A ground-state bootstrap for a spin-½ chain of period two with XYY, XZ, X and Z terms

Each cell n ∈ ℤ has two spins ½, with Pauli matrices (Xₙ, Yₙ, Zₙ) and (X′ₙ, Y′ₙ, Z′ₙ), and

H = Σₙ [−XₙY′ₙYₙ₊₁ + 0.5 (X′ₙZₙ₊₁ + Xₙ) − 0.25 X′ₙ + 2 Z′ₙ].

Without a trial state, bound ⟨X′ₙ⟩ and the energy per cell, e, in every translation-invariant ground state.

Bounds are rounded outwards (lower ones down, upper ones up). Widths and percentages come from the printed bounds.

A ground state is stationary and no local operator A can lower its energy, so ⟨[H, A]⟩ = 0 and ⟨A†[H, A]⟩ ≥ 0. For example,

[H, Xₙ] = 2i(0.5X′ₙ₋₁Yₙ + Xₙ₋₁Y′ₙ₋₁Zₙ),
[H, Zₙ] = 2i(−0.5Yₙ − Xₙ₋₁Y′ₙ₋₁Xₙ + YₙY′ₙYₙ₊₁),
[H, X′ₙ] = 2i(2Y′ₙ + XₙZ′ₙYₙ₊₁),
[H, Z′ₙ] = 2i(0.25Y′ₙ − 0.5Y′ₙZₙ₊₁ − XₙX′ₙYₙ₊₁).

A semidefinite program over locally translation-invariant density matrices on four spins (ordered 1, 1′, 2, …) gives only ⟨X′ₙ⟩ ≥ −1. Each line adds one equation, or the real part of one inequality, rescaled and with its strings translated to the origin. It was picked for its gain and brevity, from up to 12 violated ones tried at that step. Its value at the previous optimum and the program's new bound follow.
- A = 2X′₁ − 2iY′₁ + Z′₁: ⟨8Z₁ + 21X′₁ − 66Z′₁ − 10X′₁Z₂ + 4Z′₁Z₂ + 20X₁Y′₁Y₂⟩ ≥ 68 (was −21.00), and now ⟨X′ₙ⟩ ≥ −0.265.
- A = Y′₁: ⟨8X′₁ + Z′₁ − 2Z′₁Z₂⟩ = 0 (was −1.46), and now ⟨X′ₙ⟩ ≥ −0.135.
- A = Y₁Z′₁: ⟨Y₁Y′₁ + 2Z₁Z′₁ − 2Y₁Y′₁Z₂ − 2X′₁X₂Z′₂⟩ = 0 (was −1.80), and now ⟨X′ₙ⟩ ≥ −0.078.
- A = X′₁ − iY′₁: ⟨X′₁ − 16Z′₁ − 2X′₁Z₂ + 4X₁Y′₁Y₂⟩ ≥ 16 (was 15.80), and now ⟨X′ₙ⟩ ≥ −0.068.

Starting afresh from ⟨X′ₙ⟩ ≤ 1:
- A = Y′₁: ⟨8X′₁ + Z′₁ − 2Z′₁Z₂⟩ = 0 (was 8.00), and now ⟨X′ₙ⟩ ≤ 0.352.
- A = Y₁Z′₁: ⟨Y₁Y′₁ + 2Z₁Z′₁ − 2Y₁Y′₁Z₂ − 2X′₁X₂Z′₂⟩ = 0 (was 1.87), and now ⟨X′ₙ⟩ ≤ 0.334.
- A = X′₁ − iY′₁: ⟨X′₁ − 16Z′₁ − 2X′₁Z₂ + 4X₁Y′₁Y₂⟩ ≥ 16 (was 13.55), and now ⟨X′ₙ⟩ ≤ 0.264.
- A = Y₁X′₁: ⟨4Y₁Y′₁ + Z₁X′₁ − X′₁X₂X′₂⟩ = 0 (was −0.50), and now ⟨X′ₙ⟩ ≤ 0.259.

Starting afresh from e ≤ 2.590:
- A = X′₁ − iY′₁: ⟨X′₁ − 16Z′₁ − 2X′₁Z₂ + 4X₁Y′₁Y₂⟩ ≥ 16 (was −16.15), and now e ≤ −1.499.
- A = 2Y₁ − iZ₁: ⟨5X₁ + 4X′₁Z₂ − 8Y′₁Y₂ − 12X₁Y′₁Y₂⟩ ≤ −4 (was 5.00), and now e ≤ −1.766.
- A = Y′₁: ⟨8X′₁ + Z′₁ − 2Z′₁Z₂⟩ = 0 (was −3.39), and now e ≤ −1.806.

The state may be averaged over complex conjugation and over the Pauli strings that commute with H, which settles many equations. With the remaining ones that fit the window (for single strings A within it), and the inequalities of all A on k adjacent spins, the bounds are as follows. Widths are those of e, relative to the estimate |e| ≈ 2.88832 from the trial state below.

spins | k | equations | ⟨X′ₙ⟩ | e | width / |e| | time
3 | 1 | 3 | −0.104 to 0.298 | −2.907 to −1.816 | 38% | 0.08 s
4 | 1 | 10 | −0.060 to 0.255 | −2.907 to −1.820 | 38% | 0.2 s
5 | 3 | 66 | 0.11513 to 0.11538 | −2.88840 to −2.88764 | 0.026% | 4 s

A matrix-product state of bond dimension 8 has ⟨X′ₙ⟩ = 0.1152 and proves e ≤ −2.88832. On five spins:

conditions | ⟨X′ₙ⟩
equations only | −0.256 to 0.241
equations, k = 1 | −0.028 to 0.215
equations, k = 2 | 0.113 to 0.124
equations, k = 3 | 0.11513 to 0.11538
e ≤ −2.88832 only | 0.087 to 0.142
equations, k = 3, e ≤ −2.88832 | 0.11513 to 0.11520

The interval from commutators, of width 0.00025, is 220 times narrower than the one from the trial energy, of width 0.055. On five spins positivity alone gives e ≥ −2.88913, and commutators raise that to −2.88840, closing about 90% of its gap to −2.88832. Without a trial state, the best bounds are 0.11513 ≤ ⟨X′ₙ⟩ ≤ 0.11538 and −2.88840 ≤ e ≤ −2.88764. They come from the first table's row for five spins. The programs' certificates are not printed.